Which orbitals give the best lower bound from a few operators: 4 electrons in 5 orbitals of the singlet [CH3][Al] with its C–Al bond stretched to 2.35 Å

The singlet CH₃Al (SMILES [CH3][Al]), with its C–Al bond stretched from 2.01 to 2.35 Å. Its heavy atoms lie along y. We keep 4 electrons in 5 delocalized RHF/6-31G orbitals, named by their main parts, and freeze the other 18. Filled in the mean field: 1 = σ(C–Al) + s(Al), 2 = σ(C–Al) − s(Al). Empty: 3 = px(Al), 4 = pz(Al), 5 = σ*(C–Al).

Let a_p and b_p remove an up and a down electron from orbital p, and E_pq = a_p†a_q + b_p†b_q. Then H = Σ h_pq E_pq + ½ Σ (pq|rs) (E_pq E_rs − δ_qr E_ps) is defined by these rounded integrals, with h_pq = h_qp and (pq|rs) = (qp|rs) = (rs|pq). Any others are set to zero. That can drop small repulsion integrals. With that and the rounding, this H is only a model of the active space. Energies are in millihartree.
h11 = −1420, h22 = −1161, h33 = −989, h44 = −989, h55 = −948, h12 = −67, h15 = 28, h25 = −84
(11|11) = 407, (11|22) = 310, (11|33) = 279, (11|44) = 279, (11|55) = 366, (22|22) = 324, (22|33) = 280, (22|44) = 280, (22|55) = 304, (33|33) = 313, (33|44) = 278, (33|55) = 266, (44|44) = 313, (44|55) = 266, (55|55) = 351
(12|12) = 87, (13|13) = 35, (14|14) = 35, (15|15) = 71, (23|23) = 37, (24|24) = 37, (25|25) = 68, (34|34) = 18, (35|35) = 18, (45|45) = 18
(11|12) = 72, (11|15) = 9, (11|25) = 65, (22|12) = −4, (22|15) = 15, (22|25) = −4, (33|12) = −33, (33|15) = −35, (33|25) = −10, (44|12) = −33, (44|15) = −35, (44|25) = −10, (55|12) = 52, (55|15) = 20, (55|25) = 50
(12|15) = 43, (12|25) = 66, (13|23) = −30, (13|35) = −18, (14|24) = −30, (14|45) = −18, (15|25) = 31, (23|35) = 6, (24|45) = 6

E₀ is the lowest energy of this finite-basis H for 4 electrons with total spin 0. ⟨H⟩ is linear in the moments γ_pq = ⟨E_pq⟩ and Γ(pq|rs) = ⟨E_pq E_rs⟩ − δ_qr γ_ps, the spin-free one- and two-electron reduced density matrices (RDMs). As H is real, we can take the state to be real, with γ_pq = γ_qp and Γ(pq|rs) = Γ(rs|pq) = Γ(qp|sr). Minimizing ⟨H⟩ over all values of the moments that meet a chosen set of necessary conditions is a semidefinite program, and gives a lower bound (the variational 2-RDM method, or bootstrap).

Our operators are the excitations E_pq, the triplet excitations M_pq = √6 b_p†a_q, the singlet pairs S_pq = b_q a_p + b_p a_q, the triplet pairs T_pq = √6 a_q a_p, the hole pairs S† and T†, and c_p = √2 a_p and c†. The square roots only clear fractions. Averaging a state over all directions of its spin leaves γ and Γ unchanged, so we always do so, for trial states too. Then γ and Γ determine the averages of our operators' products. Normal ordering gives
⟨E_pq†E_rs⟩ = δ_pr γ_qs + Γ(qp|rs)
⟨S_pq†S_rs⟩ = Γ(pr|qs) + Γ(ps|qr)
⟨T_pq†T_rs⟩ = Γ(pr|qs) − Γ(ps|qr)
For holes, add 2δ_pq w_rs + 2δ_rs w_pq − δ_ps w_rq − δ_rq w_ps to each Γ(pq|rs), where w = δ − γ.

The N-representability conditions that we impose are:
- Sum rules, two for the number of electrons and one for the total spin: Σ γ_pp = 4, Σ_r Γ(pq|rr) = 3γ_pq and Σ_r Γ(pr|rq) = 0.
- Box bounds: 0 ≤ γ_pp ≤ 2, 0 ≤ Γ(pp|qq) ≤ 4, and any other γ is within ±1 and Γ within ±2.
- ⟨A†A⟩ ≥ 0 for each single operator A above.
- The square O†O has ⟨O†O⟩ ≥ 0 for every real combination O of the operators in a chosen basis, so that their moment matrix ⟨A†B⟩ is positive semidefinite. It has a block for each type of operator, and the constant 1 counts as type E. Complete blocks give the P (S, T), Q (S†, T†) and G (E, M) conditions.

This H is small enough to diagonalize, so we do that first. To make a trial state, we take the main kets of the exact lowest state, and optimize and round their amplitudes. This trial state, which we don't normalize, gives an upper bound. In its kets, pq creates the singlet pair a_p†b_q† + a_q†b_p†, and pp creates a_p†b_p†.
ψ = 100|11 22⟩ − 10|11 33⟩ − 10|11 44⟩ − 10|11 55⟩ − 7|12 33⟩ − 7|12 44⟩ − 7|22 55⟩ + 5|12 55⟩ − 5|22 33⟩ − 5|22 44⟩ − 2|15 22⟩ + 2|33 55⟩ + 2|44 55⟩
Its energy is U ≈ −3398.070, and its correlation energy, counted from its first ket, is 33. The orbitals hold 1.96, 1.92, 0.04, 0.04 and 0.04 electrons. By the gap we mean U minus the lower bound, and by a gain or loss a rise or fall of the lower bound. We also solve with complete blocks beforehand, and use that bound and E₀ to judge our progress and decide when to stop.

We start with these operators in the basis:
Complete blocks: M, S
The bound is then −3438.0.

A complete block is the same condition in any orbitals, but a few operators are not, and nor are the box bounds. We add up to 13 operators in these orbitals, and then start again in atom-centred orbitals that span the same space. To set that budget, we made a first run in each set of orbitals, not shown here. Each could go past 12 operators while its gap was still large, but had to stop once it had 24 or more. They added 13 and 17 respectively. We took the smallest number, but at least 12. At each step we look for single operators or small groups that would rule out the current minimizer, and shortlist them, mainly by cheap estimates that use ψ. We try each candidate by solving again, and keep the one that raises the bound most per operator. Those that we show or work through are picked afterwards: the winner, and a sample that favours large gains and violations. Choices are made before rounding, and ties or very near ties are broken arbitrarily. Gains, losses and computed bounds follow from the rounded gaps, so a very small gain or loss shows as zero. Moments, matrix entries, weights and other diagnostics are each rounded from unrounded values, so they can disagree in the last digits, or show as zero when small. Numbers are computed in floating point unless they are called proved. Proved bounds are rounded outwards, and the windows between them come from the printed numbers, as do percentages. By the minimizer we mean the optimal moments, taken near their analytic centre if they aren't unique.

The dual solution is a certificate: it writes ⟨H⟩ as the bound plus nonnegative terms, such as weighted squares. A term's slack is its value in ψ, so the slacks add up to the gap and show where the bound, or ψ, falls short. In a tight certificate, an operator's square can therefore have a large weight only if the operator nearly annihilates ψ. A certificate's split into squares isn't unique, so squares that we quote in different places can come from different splits. If a square averages to −v at the minimizer, forcing it up to zero should raise the bound by about kv²/2, where k is its stiffness. A new operator often gains more than that, since it allows other squares too. One extra solve gives the stiffness of every square: 1/k = gᵀ(∇²Φ)⁻¹g, where g is the gradient of that average with respect to the independent moments, and Φ = −μ Σ log det is the interior-point solver's barrier, summed over the blocks and scalar inequalities, at the central path's point with μ = gap/200.

Step 1. The gap is 39.9. We try 17 candidates, and show 9.
Slack in each block or other part of the certificate, leaving out any that rounds to zero: single operators 3.0, M 18.5, S 18.4.
Terms with most slack, taking at most one from each block: the square of S33 + S44 + 0.8 S55 + 0.62 S25 + … with weight 22 has 12; the square of M22 − 0.82 M12 + 0.6 M25 − 0.58 M15 + … with weight 27 has 10; the square of T15 with weight 43 has 3.0.
(a) The minimizer has Γ(11|22) = 3.12 (3.78 in ψ) and Γ(12|12) = −0.14 (0.03 in ψ; coefficient 87 in ⟨H⟩, counting every term with this moment). For A = S12†, B = S11†, C = S22† and D = S55†,
⟨A†A⟩ = 2 − γ11 − γ22 + Γ(11|22) + Γ(12|21) = 0.07
⟨A†B⟩ = −2γ12 + 2Γ(11|12) = −0.08, ⟨B†B⟩ = 4 − 4γ11 + 2Γ(11|11) = 0.40
⟨A†C⟩ = −2γ12 + 2Γ(12|22) = −0.13, ⟨B†C⟩ = 2Γ(12|12) = −0.29, ⟨C†C⟩ = 4 − 4γ22 + 2Γ(22|22) = 0.50
⟨A†D⟩ = 2Γ(15|25) = −0.24, ⟨B†D⟩ = 2Γ(15|15) = −0.49, ⟨C†D⟩ = 2Γ(25|25) = −0.60, ⟨D†D⟩ = 4 − 4γ55 + 2Γ(55|55) = 3.64
So O = A + 0.8B + 0.8C + 0.3D has ⟨O†O⟩ = −0.40, against 0.071 in ψ.
Adding S11†, S12†, S22† and S55† would give the enlarged matrix the lowest eigenvalue −0.16, whose eigenvector's square has stiffness 420, which suggests a gain of 5.4. They gain 10.0.
(b) The minimizer has γ22 = 1.66 (1.92 in ψ), Γ(12|12) = −0.14 (0.03 in ψ; coefficient 87 in ⟨H⟩), Γ(12|55) = −0.14 (−0.03 in ψ; coefficient 104 in ⟨H⟩), γ11 = 1.79, γ55 = 0.16, Γ(12|21) = −1.59 and Γ(55|55) = 0.13. For O = E12 + 0.7 E21 + 0.6 E55,
⟨O†O⟩ = [γ22 + Γ(12|21)] + 0.49[γ11 + Γ(12|21)] + 0.36[γ55 + Γ(55|55)] + 1.4Γ(12|12) + 2.04Γ(12|55) = 0.07 + 0.10 + 0.10 − 0.20 − 0.29 = −0.22, against 0.12 in ψ.
Adding E12, E21 and E55 would give eigenvalue −0.11 and stiffness 310, so we expect 1.9. They gain 3.3.
Gains from other candidates: E12 and E21 → 0.4; S11†, S12† and S15† → 6.3; S12† and S15† → 4.7; S12†, S15† and S22† → 5.8; T15 and T25 → 3.7; T12† and T15† → 0.7; T12†, T15† and T25† → 2.0.
We keep S11†, S12†, S22† and S55†.

Step 2. The gap is 29.90. We try 15 candidates.
Slack by part: single operators 2.3, M 13.5, S 12.4, S† 1.7.
Terms with most slack: the square of S33 + S44 − 0.53 S12 + 0.4 S22 + … with weight 25 has 10; the square of M11 − 0.85 M22 + 0.7 M15 + 0.63 M12 + … with weight 16 has 9.
The off-diagonal moments that lower the minimizer's energy most, relative to ψ, are γ25 = 0.16 (0.00 in ψ; coefficient −168 in ⟨H⟩), Γ(12|25) = −0.14 (0.03 in ψ; coefficient 132 in ⟨H⟩), Γ(12|55) = −0.18 (−0.03 in ψ; coefficient 104 in ⟨H⟩) and Γ(11|12) = −0.06 (0.02 in ψ; coefficient 144 in ⟨H⟩).
As a check, we then solve for each operator not yet in block S†, with these gains: S13† → 0.00; S14† → 0.00; S15† → 9.83; S23† → 0.00; S24† → 0.00; S25† → 12.54; S33† → 0.17; S34† → 0.00; S35† → 0.00; S44† → 0.17; S45† → 0.00.
The best of these is also the best of our candidates. We keep S25†, which puts a singlet pair into σ(C–Al) − s(Al) and σ*(C–Al). Since S25† puts an electron into the nearly full σ(C–Al) − s(Al), it nearly annihilates ψ, and its square averages to only 0.056 there. The new certificate has S25† in the square of S12† + 0.64 S11† + 0.49 S25† + 0.38 S22† + 0.18 S55†, with weight 83, and its cross terms with S25† supply −92 of the coefficient −168 of γ25 in ⟨H⟩.

Step 3. The gap is 17.36. We try 16 candidates, and show 8.
Slack by part: single operators 1.5, M 9.2, S 4.9, S† 1.8.
Terms with most slack: the square of M11 + 0.9 M12 − 0.83 M25 + 0.73 M55 + … with weight 20 has 5.9; the square of S33 + S44 − 0.52 S15 + 0.44 S55 + … with weight 25 has 3.4; the square of S12† + 0.64 S11† + 0.49 S25† + 0.38 S22† + … with weight 83 has 1.8.
(a) The minimizer has Γ(11|22) = 3.56 (3.78 in ψ) and γ25 = 0.07 (0.00 in ψ; coefficient −168 in ⟨H⟩). For A = S15†, B = S12† and C = S11†,
⟨A†A⟩ = 2 − γ11 − γ55 + Γ(11|55) + Γ(15|51) = 0.051
⟨A†B⟩ = −γ25 + Γ(11|25) + Γ(12|51) = −0.056, ⟨B†B⟩ = 2 − γ11 − γ22 + Γ(11|22) + Γ(12|21) = 0.067
⟨A†C⟩ = −2γ15 + 2Γ(11|15) = −0.058, ⟨B†C⟩ = −2γ12 + 2Γ(11|12) = −0.038, ⟨C†C⟩ = 4 − 4γ11 + 2Γ(11|11) = 0.20
So O = A + 0.8B + 0.4C has ⟨O†O⟩ = −0.034, against 0.048 in ψ.
Adding S15† would give eigenvalue −0.055 and stiffness 1400, so we expect 2.1. It gains 4.40.
(b) The minimizer has Γ(12|55) = −0.09 (−0.03 in ψ; coefficient 104 in ⟨H⟩), Γ(15|52) = 0.06 (0.02 in ψ; coefficient 62 in ⟨H⟩), Γ(11|55) = 0.01 (0.05 in ψ), Γ(15|51) = 0.01, Γ(22|55) = 0.04 and Γ(25|52) = 0.01. For O = T15 + 0.9 T25,
⟨O†O⟩ = [Γ(11|55) − Γ(15|51)] + 0.81[Γ(22|55) − Γ(25|52)] + 1.8[Γ(12|55) − Γ(15|52)] = 0.00 + 0.02 − 0.27 = −0.25, against 0.020 in ψ.
Adding T15 and T25 would give eigenvalue −0.13 and stiffness 190, so we expect 1.6. They gain 3.01.
(c) The minimizer has γ25 = 0.07 (0.00 in ψ; coefficient −168 in ⟨H⟩) and γ55 = 0.09 (0.04 in ψ). For A = T15†, B = T12† and C = T25†,
⟨A†A⟩ = 6 − 3γ11 − 3γ55 + Γ(11|55) − Γ(15|51) = 0.083
⟨A†B⟩ = −3γ25 + Γ(11|25) − Γ(12|51) = −0.125, ⟨B†B⟩ = 6 − 3γ11 − 3γ22 + Γ(11|22) − Γ(12|21) = 0.29
⟨A†C⟩ = −3γ12 + Γ(12|55) − Γ(15|52) = −0.092, ⟨B†C⟩ = 3γ15 + Γ(12|25) − Γ(15|22) = −0.11, ⟨C†C⟩ = 6 − 3γ22 − 3γ55 + Γ(22|55) − Γ(25|52) = 0.32
So O = A + 0.6B + 0.4C has ⟨O†O⟩ = −0.038, against 0.017 in ψ.
Adding T12†, T15† and T25† would give eigenvalue −0.028 and stiffness 140, so we expect 0.05. They gain 0.05.
Gains from other candidates: E12, E33 and E55 → 1.01; E12, E44 and E55 → 1.01; E12 and E55 → 0.41; S33† → 0.05; S44† → 0.05.
We keep S15†, which puts a singlet pair into σ(C–Al) + s(Al) and σ*(C–Al). The operator S15† + 0.5 S25† puts an electron into the combination of orbitals φ1 + 0.5φ2 (where φ_p is orbital p), which already holds 1.97 electrons. So its square averages to only 0.0038 in ψ, against 0.029 for S15† alone. The new certificate has S15† in the square of S12† + 0.62 S11† + 0.56 S15† + 0.43 S25† + …, with weight 81, and its cross terms with S15† supply −90 of the coefficient −168 of γ25 in ⟨H⟩.

Step 4. The gap is 12.96. We try 22 candidates, and show 9.
Off the diagonal, the energy is lowered most by Γ(12|25) = −0.04 (0.03 in ψ; coefficient 132 in ⟨H⟩), Γ(11|12) = −0.03 (0.02 in ψ; coefficient 144 in ⟨H⟩), γ25 = 0.036 (0.002 in ψ; coefficient −168 in ⟨H⟩) and Γ(12|55) = −0.09 (−0.03 in ψ; coefficient 104 in ⟨H⟩).
add | lowest eigenvector of the enlarged matrix | eigenvalue −v | eigenvector's square in ψ | k | kv²/2 | gain
E12, E21, E55 | 0.8 E12 + 0.5 E55 + 0.4 E21 | −0.062 | 0.059 | 680 | 1.3 | 1.73
E12, E33, E55 | 0.8 E12 + 0.5 E55 − 0.3 E33 | −0.057 | 0.026 | 650 | 1.1 | 1.48
E12, E55 | 0.9 E12 + 0.4 E55 | −0.040 | 0.043 | 1200 | 1.0 | 1.17
E21, E25 | 0.8 E21 + 0.6 E25 | −0.012 | 0.070 | 400 | 0.03 | 0.05
S33† | 0.7 S11† + 0.6 S22† + 0.2 S25† + 0.1 S33† + … | −0.014 | 0.048 | 330 | 0.03 | 0.08
S33†, S44† | 0.6 S22† + 0.6 S11† − 0.4 S12† + 0.2 S33† + … | −0.11 | 0.023 | 420 | 2.5 | 5.07
S44† | 0.7 S11† + 0.6 S22† + 0.2 S25† + 0.1 S44† + … | −0.014 | 0.048 | 330 | 0.03 | 0.08
T14, T24 | 0.9 T24 − 0.3 T14 | −0.015 | 0.0087 | 320 | 0.04 | 0.14
T15, T25 | 0.7 T15 + 0.7 T25 | −0.13 | 0.011 | 220 | 1.9 | 3.03
We keep S33† and S44†. To see why S12† and S33† go together, note that S12†|12 33⟩ = −S33†|11 22⟩. These kets have amplitudes −7 and 100 in ψ, so they cancel in S12† − 0.07 S33†. Its square averages to 0.030 in ψ, against 0.048 for S12† alone. The new certificate has S33† in the square of S12† − 0.59 S22† − 0.56 S11† − 0.17 S33† + …, with weight 63, and its cross terms with S33† supply −43 of the coefficient −60 of Γ(13|23) in ⟨H⟩.

Step 5. The gap is 7.89. We try 22 candidates, and show 8.
Terms with most slack: the square of M12 − 0.73 M11 − 0.54 M25 − 0.43 M15 + … with weight 28 has 2.0; the square of T15 with weight 26 has 1.8; the square of S11† + 0.94 S22† + 0.21 S55† + 0.21 S25† + … with weight 46 has 1.2.
(a) The minimizer has Γ(12|55) = −0.07 (−0.03 in ψ; coefficient 104 in ⟨H⟩), Γ(15|52) = 0.045 (0.016 in ψ; coefficient 62 in ⟨H⟩), Γ(11|55) = 0.01 (0.05 in ψ), Γ(15|51) = 0.01, Γ(22|55) = 0.04 and Γ(25|52) = 0.00. For O = T15 + 0.8 T25,
⟨O†O⟩ = [Γ(11|55) − Γ(15|51)] + 0.64[Γ(22|55) − Γ(25|52)] + 1.6[Γ(12|55) − Γ(15|52)] = 0.000 + 0.026 − 0.184 = −0.158, against 0.022 in ψ.
Adding T15 and T25 would give eigenvalue −0.10 and stiffness 270, so we expect 1.4. They gain 2.18.
(b) The minimizer has Γ(12|25) = −0.06 (0.03 in ψ; coefficient 132 in ⟨H⟩). For A = E21, B = E25 and C = E33,
⟨A†A⟩ = γ11 + Γ(12|21) = 0.06
⟨A†B⟩ = γ15 + Γ(12|25) = −0.101, ⟨B†B⟩ = γ55 + Γ(25|52) = 0.08
⟨A†C⟩ = Γ(12|33) = 0.05, ⟨B†C⟩ = Γ(25|33) = 0.03, ⟨C†C⟩ = γ33 + Γ(33|33) = 0.12
So O = A + 0.9B − 0.4C has ⟨O†O⟩ = −0.10, against 0.10 in ψ.
Adding E21, E25 and E33 would give eigenvalue −0.049 and stiffness 280, so we expect 0.34. They gain 0.78.
(c) The minimizer has Γ(12|25) = −0.056 (0.03 in ψ; coefficient 132 in ⟨H⟩), γ11 = 1.917, γ15 = −0.045, γ55 = 0.082, Γ(12|21) = −1.855 and Γ(25|52) = −0.005. For O = E21 + 0.9 E25,
⟨O†O⟩ = [γ11 + Γ(12|21)] + 0.81[γ55 + Γ(25|52)] + 1.8[γ15 + Γ(12|25)] = 0.062 + 0.062 − 0.182 = −0.058, against 0.12 in ψ.
Adding E21 and E25 would give eigenvalue −0.032 and stiffness 700, so we expect 0.36. They gain 0.67.
Gains from other candidates: E14, E41 and E54 → 0.02; E21, E25 and E44 → 0.78; T14 and T24 → 0.14; T12†, T15† and T25† → 3.15; T15† and T25† → 0.58.
We keep T15 and T25. Since T15 takes an electron from the nearly empty σ*(C–Al), it nearly annihilates ψ, and its square averages to only 0.070 there. The new certificate has T15 in the square of T15 + 0.67 T25, with weight 30, and its cross terms with T15 supply 40 of the coefficient 104 of Γ(12|55) in ⟨H⟩.

Step 6. The gap is 5.71. We try 16 candidates, and show 9.
Slack by part: M 3.1, S 0.5, S† 1.3, T 0.8.
Terms with most slack: the square of M11 + 0.99 M25 − 0.92 M12 + 0.72 M15 + … with weight 22 has 2.5; the square of S12† − 0.99 S11† − 0.81 S22† + 0.35 S15† + … with weight 37 has 1.1; the square of T15 + 0.67 T25 with weight 30 has 0.8.
add | eigenvector | −v | in ψ | k | kv²/2 | gain
E14, E41, E54 | 0.8 E14 − 0.7 E54 + 0.05 E41 | −0.010 | 0.024 | 140 | 0.01 | 0.00
E14, E54 | 0.7 E14 − 0.7 E54 | −0.0055 | 0.028 | 140 | <0.01 | 0.00
E21, E25, E33 | 0.7 E25 + 0.7 E21 − 0.2 E33 | −0.024 | 0.051 | 250 | 0.07 | 0.10
E21, E25, E52 | 0.8 E25 + 0.6 E21 + 0.1 E52 | −0.038 | 0.039 | 520 | 0.38 | 0.59
T13, T23 | 0.9 T23 − 0.3 T13 | −0.012 | 0.0090 | 230 | 0.02 | 0.00
T13, T23, T35 | 0.7 T23 + 0.5 T35 − 0.5 T13 | −0.041 | 0.0006 | 36 | 0.03 | 0.01
T14, T45 | 0.8 T45 − 0.6 T14 | −0.0018 | 0.036 | 43 | <0.01 | 0.00
T23, T35 | 0.9 T23 + 0.3 T35 | −0.0067 | 0.038 | 50 | <0.01 | 0.00
T12†, T15†, T25† | 0.7 T15† + 0.5 T12† + 0.5 T25† | −0.059 | 0.0012 | 370 | 0.64 | 1.00
We keep T12†, T15† and T25†. The operator T25† + 2.1 T15† puts an electron into the combination of orbitals φ2 + 2.1φ1, which already holds 1.97 electrons. So its square averages to only 0.039 in ψ, against 0.17 for T25† alone. The new certificate has T25† in the square of T15† + 0.81 T25† + 0.64 T12†, with weight 21, and its cross terms with T25† supply −104 of the coefficient −134 of γ12 in ⟨H⟩.

With 13 operators added, the bound is −3402.78 and the gap is 4.71.

The sum-of-squares certificate for the conditions that we chose, rounded to rational numbers and verified in exact arithmetic, proves E₀ ≥ −3402.78. These are some of its main squares:
weight | operator | slack
167 | S12† + 0.45 S15† + 0.25 S25† − 0.14 S22† + … | 0.54
70 | S55 + 0.64 S15 + 0.44 S25 + 0.12 S22 + … | 0.41
55 | S11† + 0.79 S22† + 0.43 S15† + 0.42 S25† + … | 0.67
The operator S25† + 2.1 S15† puts an electron into the combination of orbitals φ2 + 2.1φ1, which already holds 1.97 electrons. So its square averages to only 0.020 in ψ, against 0.056 for S25† alone.

With the trial state, we have proved −3402.78 ≤ E₀ ≤ −3398.06, a window of 4.72, or 14% of ψ's correlation energy. Our earlier diagonalization gave E₀ ≈ −3398.35, so the lower bound is off by 4.43 and the upper by 0.29.

Now take atom-centred orbitals. In terms of the first set of orbitals χ, they are:
1 = sp(C→Al) ≈ 0.66χ1 + 0.49χ2 + 0.57χ5
2 = sp(Al→C) ≈ 0.46χ1 + 0.34χ2 − 0.82χ5
3 = s(Al) ≈ 0.59χ1 − 0.81χ2
4 = px(Al) ≈ χ3
5 = pz(Al) ≈ χ4
The integrals are rounded afresh, so E₀ may change a little:
h11 = −1274, h22 = −1067, h33 = −1187, h44 = −989, h55 = −989, h12 = −199, h13 = −37, h23 = −128
(11|11) = 692, (11|22) = 305, (11|33) = 203, (11|44) = 222, (11|55) = 222, (22|22) = 355, (22|33) = 307, (22|44) = 292, (22|55) = 292, (33|33) = 364, (33|44) = 311, (33|55) = 311, (44|44) = 313, (44|55) = 278, (55|55) = 313
(12|12) = 11, (13|13) = 2, (23|23) = 49, (24|24) = 25, (25|25) = 25, (34|34) = 65, (35|35) = 65, (45|45) = 18
(11|12) = 9, (11|13) = −17, (11|23) = 53, (22|12) = 17, (22|23) = 36, (33|12) = −3, (33|13) = 6, (33|23) = −17, (44|12) = 4, (44|23) = 15, (55|12) = 4, (55|23) = 15
(12|23) = 11, (13|23) = −6, (14|34) = −2, (15|35) = −2, (24|34) = 17, (25|35) = 17

As before, we first diagonalize H, solve with complete blocks, and make a trial state:
ψ = 100|11 33⟩ + 86|12 33⟩ + 41|22 33⟩ − 14|11 44⟩ − 14|11 55⟩ − 13|12 44⟩ − 13|12 55⟩ − 6|11 22⟩ − 6|22 44⟩ − 6|22 55⟩ − 5|13 22⟩
Its energy is U ≈ −3398.734, and its correlation energy, counted from the determinant of its most occupied natural orbitals, is 34. The orbitals hold 1.31, 0.69, 1.91, 0.04 and 0.04 electrons, each rounded separately.

With the same starting basis, the bound is −3431.5.

Step 1. The gap is 32.8. We try 22 candidates, and show 8.
Terms with most slack: the square of S11† with weight 35 has 9; the square of M31 − 0.86 M33 + 0.21 M32 − 0.17 M13 + … with weight 36 has 8; the square of S44 + S55 + 0.59 S11 + 0.52 S33 + … with weight 27 has 6.
(a) The minimizer has Γ(11|11) = 0.45 (0.75 in ψ) and Γ(11|12) = 0.49 (0.65 in ψ; coefficient 18 in ⟨H⟩). For A = S11† and B = S12†,
⟨A†A⟩ = 4 − 4γ11 + 2Γ(11|11) = 0
⟨A†B⟩ = −2γ12 + 2Γ(11|12) = −0.65, ⟨B†B⟩ = 2 − γ11 − γ22 + Γ(11|22) + Γ(12|21) = 1.16
So O = A + 0.4B has ⟨O†O⟩ = −0.33, against 0.006 in ψ.
Adding S11† and S12† would give eigenvalue −0.29 and stiffness 620, so we expect 26. They gain 21.1.
(b) The minimizer has Γ(12|31) = 0.13 (−0.06 in ψ; coefficient 0 in ⟨H⟩) and γ23 = 0.07 (0.03 in ψ; coefficient −256 in ⟨H⟩). For A = T12†, B = T13† and C = T23†,
⟨A†A⟩ = 6 − 3γ11 − 3γ22 + Γ(11|22) − Γ(12|21) = 0.26
⟨A†B⟩ = −3γ23 + Γ(11|23) − Γ(12|31) = −0.40, ⟨B†B⟩ = 6 − 3γ11 − 3γ33 + Γ(11|33) − Γ(13|31) = 0.29
⟨A†C⟩ = 3γ13 + Γ(12|23) − Γ(13|22) = −0.08, ⟨B†C⟩ = −3γ12 + Γ(12|33) − Γ(13|32) = −0.10, ⟨C†C⟩ = 6 − 3γ22 − 3γ33 + Γ(22|33) − Γ(23|32) = 0.34
So O = A + B + 0.4C has ⟨O†O⟩ = −0.34, against 0.024 in ψ.
Adding T12†, T13† and T23† would give eigenvalue −0.16 and stiffness 110, so we expect 1.4. They gain 3.2.
Gains from other candidates: E11, E21 and E33 → 3.6; E11, E32 and E33 → 0.1; E24, E34 and E43 → 0.2; E35 and E53 → 0.1; S11† and S22† → 7.1; T14, T24 and T34 → 0.3.
We keep S11† and S12†. The operator S12† + 1.4 S11† puts an electron into the bonding combination of sp(Al→C) and sp(C→Al), φ2 + 1.4φ1, which already holds 1.97 electrons. So its square averages to only 0.12 in ψ, against 1.1 for S12† alone. The new certificate has S12† in the square of S11† + 0.43 S12†, with weight 100, and its cross terms with S12† supply −173 of the coefficient −398 of γ12 in ⟨H⟩.

Step 2. The gap is 11.65. We try 22 candidates, and show 10.
Slack by part: single operators 1.1, M 8.0, S 2.4, S† 0.2.
Terms with most slack: the square of M33 − 0.78 M31 − 0.55 M32 + 0.39 M13 + … with weight 15 has 3.6; the square of S12 − 0.87 S44 − 0.87 S55 − 0.78 S11 + … with weight 18 has 1.6.
(a) The minimizer has Γ(23|23) = −0.14 (−0.04 in ψ; coefficient 49 in ⟨H⟩) and Γ(33|33) = 1.87 (1.91 in ψ). For A = S33†, B = S22†, C = S44† and D = S55†,
⟨A†A⟩ = 4 − 4γ33 + 2Γ(33|33) = 0.184
⟨A†B⟩ = 2Γ(23|23) = −0.28, ⟨B†B⟩ = 4 − 4γ22 + 2Γ(22|22) = 1.52
⟨A†C⟩ = 2Γ(34|34) = −0.68, ⟨B†C⟩ = 2Γ(24|24) = 0.03, ⟨C†C⟩ = 4 − 4γ44 + 2Γ(44|44) = 3.81
⟨A†D⟩ = 2Γ(35|35) = −0.68, ⟨B†D⟩ = 2Γ(25|25) = 0.03, ⟨C†D⟩ = 2Γ(45|45) = 0.13, ⟨D†D⟩ = 4 − 4γ55 + 2Γ(55|55) = 3.81
So O = A + 0.2B + 0.2C + 0.2D has ⟨O†O⟩ = −0.091, against 0.069 in ψ.
Adding S22†, S33†, S44† and S55† would give eigenvalue −0.12 and stiffness 410, so we expect 3.0. They gain 4.56.
(b) The minimizer has Γ(25|53) = −0.061 (0.00 in ψ; coefficient 34 in ⟨H⟩), γ33 = 1.89, γ55 = 0.081, Γ(25|35) = −0.03, Γ(25|52) = −0.04, Γ(35|35) = −0.34 and Γ(35|53) = −0.008. For O = E35 + 0.8 E25 + 0.2 E53,
⟨O†O⟩ = [γ55 + Γ(35|53)] + 0.64[γ55 + Γ(25|52)] + 0.04[γ33 + Γ(35|53)] + 1.6Γ(25|53) + 0.4Γ(35|35) + 0.32Γ(25|35) = 0.073 + 0.026 + 0.075 − 0.098 − 0.136 − 0.010 = −0.070, against 0.021 in ψ.
Adding E25, E35 and E53 would give eigenvalue −0.042 and stiffness 510, so we expect 0.45. They gain 1.57.
Gains from other candidates: E11, E21, E32 and E33 → 1.26; E23, E31 and E32 → 0.21; E45 and E54 → 1.22; S22† and S33† → 0.43; S23† → 0.35; S33†, S44† and S55† → 2.19; S33† and S55† → 0.17; T24 and T34 → 0.31.
We keep S22†, S33†, S44† and S55†. Note that S33†|12 44⟩ = S44†|12 33⟩. These kets have amplitudes −13 and 86 in ψ, so they cancel in S33† + 0.15 S44†. Its square averages to 0.090 in ψ, against 0.17 for S33† alone. The new certificate has S44† in the square of S33† + 0.29 S22† + 0.15 S12† + 0.15 S44† + …, with weight 68, and its cross terms with S44† supply 41 of the coefficient 65 of Γ(34|34) in ⟨H⟩.

Step 3. The gap is 7.09. We try 22 candidates, and show 6.
Off the diagonal, the energy is lowered most by Γ(11|23) = −0.03 (0.03 in ψ; coefficient 106 in ⟨H⟩), Γ(23|23) = −0.09 (−0.04 in ψ; coefficient 49 in ⟨H⟩) and Γ(24|43) = −0.04 (0.00 in ψ; coefficient 34 in ⟨H⟩).
add | eigenvector | −v | in ψ | k | kv²/2 | gain
E45, E54 | 0.7 E45 − 0.7 E54 | −0.021 | 0 | 820 | 0.18 | 0.29
S13† | 0.9 S33† + 0.4 S13† + 0.2 S11† + 0.1 S44† + … | −0.013 | 0.019 | 1800 | 0.15 | 0.41
S23† | 0.7 S33† + 0.5 S23† − 0.5 S11† − 0.1 S12† + … | −0.022 | 0.017 | 1300 | 0.31 | 0.83
T14, T24, T34 | 0.8 T34 − 0.4 T24 + 0.4 T14 | −0.050 | 0.0011 | 64 | 0.08 | 0.15
T24, T34 | 0.9 T34 − 0.4 T24 | −0.039 | 0.0089 | 64 | 0.05 | 0.06
T12†, T13†, T23† | 0.8 T12† + 0.4 T13† + 0.4 T23† | −0.037 | 0.0022 | 180 | 0.12 | 0.39
We keep S23†, which puts a singlet pair into sp(Al→C) and s(Al).

Step 4. The gap is 6.26. We try 15 candidates, and show 11.
Terms with most slack: the square of M13 − 0.89 M12 + 0.67 M11 + 0.65 M23 + … with weight 23 has 2.6; the square of S33† + 0.31 S22† + 0.3 S12† + 0.28 S23† + … with weight 62 has 1.1.
(a) The minimizer has Γ(33|33) = 1.882 (1.911 in ψ) and γ13 = 0.009 (−0.013 in ψ; coefficient −74 in ⟨H⟩). For A = S33†, B = S13†, C = S44† and D = S55†,
⟨A†A⟩ = 4 − 4γ33 + 2Γ(33|33) = 0.2077
⟨A†B⟩ = −2γ13 + 2Γ(13|33) = −0.0230, ⟨B†B⟩ = 2 − γ11 − γ33 + Γ(11|33) + Γ(13|31) = 0.0671
⟨A†C⟩ = 2Γ(34|34) = −0.602, ⟨B†C⟩ = 2Γ(14|34) = −0.066, ⟨C†C⟩ = 4 − 4γ44 + 2Γ(44|44) = 3.84
⟨A†D⟩ = 2Γ(35|35) = −0.602, ⟨B†D⟩ = 2Γ(15|35) = −0.066, ⟨C†D⟩ = 2Γ(45|45) = 0.101, ⟨D†D⟩ = 4 − 4γ55 + 2Γ(55|55) = 3.84
So O = A + 0.6B + 0.16C + 0.16D has ⟨O†O⟩ = −0.0046, against 0.024 in ψ.
Adding S13† would give eigenvalue −0.014 and stiffness 1500, so we expect 0.15. It gains 0.36.
(b) The minimizer has Γ(45|54) = −0.026 (0.000 in ψ; coefficient 18 in ⟨H⟩), Γ(45|45) = 0.050 (0.041 in ψ; coefficient 18 in ⟨H⟩), γ44 = 0.064 and γ55 = 0.064. For O = E45 − E54,
⟨O†O⟩ = [γ55 + Γ(45|54)] + [γ44 + Γ(45|54)] − 2Γ(45|45) = 0.038 + 0.038 − 0.100 = −0.024, against 0 in ψ.
Adding E45 and E54 would give eigenvalue −0.013 and stiffness 970, so we expect 0.08. They gain 0.11.
(c) The minimizer has Γ(12|21) = 0.572 (0.554 in ψ; coefficient 11 in ⟨H⟩) and Γ(12|31) = 0.05 (−0.06 in ψ; coefficient 0 in ⟨H⟩). For A = T12 and B = T13,
⟨A†A⟩ = Γ(11|22) − Γ(12|21) = 0
⟨A†B⟩ = Γ(11|23) − Γ(12|31) = −0.112, ⟨B†B⟩ = Γ(11|33) − Γ(13|31) = 3.81
So O = A + 0.03B has ⟨O†O⟩ = −0.0033, against 0.022 in ψ.
Adding T12 and T13 would give eigenvalue −0.0033 and stiffness 6900, so we expect 0.04. They gain 0.07.
Gains from other candidates: E24 and E34 → 0.00; E25 and E35 → 0.00; T14 and T34 → 0.00; T15, T25 and T35 → 0.12; T15 and T35 → 0.00; T24 and T34 → 0.05; T25 and T35 → 0.05; T12†, T13† and T23† → 0.68.
We keep S13†, which puts a singlet pair into sp(C→Al) and s(Al). The operator S13† + 0.7 S23† puts an electron into the bonding combination of sp(C→Al) and sp(Al→C), φ1 + 0.7φ2, which already holds 1.97 electrons. So its square averages to only 0.0065 in ψ, against 0.033 for S13† alone. The new certificate has S13† in the square of S33† + 0.31 S23† + 0.3 S12† + 0.2 S11† + 0.18 S13† + …, with weight 64, and its cross terms with S13† supply −57 of the coefficient −74 of γ13 in ⟨H⟩.

Step 5. The gap is 5.90. We try 15 candidates, and show 5.
Slack by part: single operators 0.6, M 3.5, S 0.6, S† 1.2.
add | eigenvector | −v | in ψ | k | kv²/2 | gain
E25, E35, E53 | 0.7 E25 + 0.7 E35 + 0.1 E53 | −0.039 | 0.013 | 140 | 0.11 | 0.15
T14, T24, T34 | 0.8 T34 − 0.5 T24 + 0.3 T14 | −0.057 | 0.0017 | 44 | 0.07 | 0.03
T25, T35 | 0.9 T35 − 0.5 T25 | −0.051 | 0.011 | 48 | 0.06 | 0.00
T12†, T13† | 0.9 T12† + 0.5 T13† | −0.067 | 0.022 | 180 | 0.40 | 0.57
T12†, T13†, T23† | 0.8 T12† + 0.5 T13† + 0.3 T23† | −0.079 | 0.0033 | 200 | 0.62 | 1.13
We keep T12†, T13† and T23†.

With 11 operators added, the bound is −3403.50 and the gap is 4.77. We stop here, after trying one more step and undoing it, because its best candidate, E45 and E54, would gain 0.07, which is only 0.035 per operator.

The sum-of-squares certificate for the conditions that we chose, rounded to rational numbers and verified in exact arithmetic, proves E₀ ≥ −3403.51. These are some of its main squares:
weight | operator | slack
98 | S11† + 0.44 S12† − 0.05 S23† − 0.04 S33† + … | 0.14
80 | S12 − 0.8 S11 − 0.25 S22 + 0.1 S23 + … | 0.55
25 | M12 − 0.54 M11 − 0.5 M13 − 0.35 M22 + … | 0.99

With the trial state, we have proved −3403.51 ≤ E₀ ≤ −3398.73, a window of 4.78, or 14% of ψ's correlation energy. Our earlier diagonalization gave E₀ ≈ −3398.92, so the lower bound is off by 4.59 and the upper by 0.19.

Each set of orbitals has its own trial state, and complete blocks would leave them gaps of 2.492 and 2.470. So to compare them, we give how far each gap is above that:
operators added, at most | delocalized orbitals | atom-centred orbitals
0 | 37.4 | 30.3
3 | 37.4 | 9.18
5 | 14.87 | 9.18
8 | 5.40 | 3.43
10 | 3.22 | 3.43
13 | 2.22 | 2.30
The search in atom-centred orbitals stopped at 11 operators, so its column can't improve beyond that.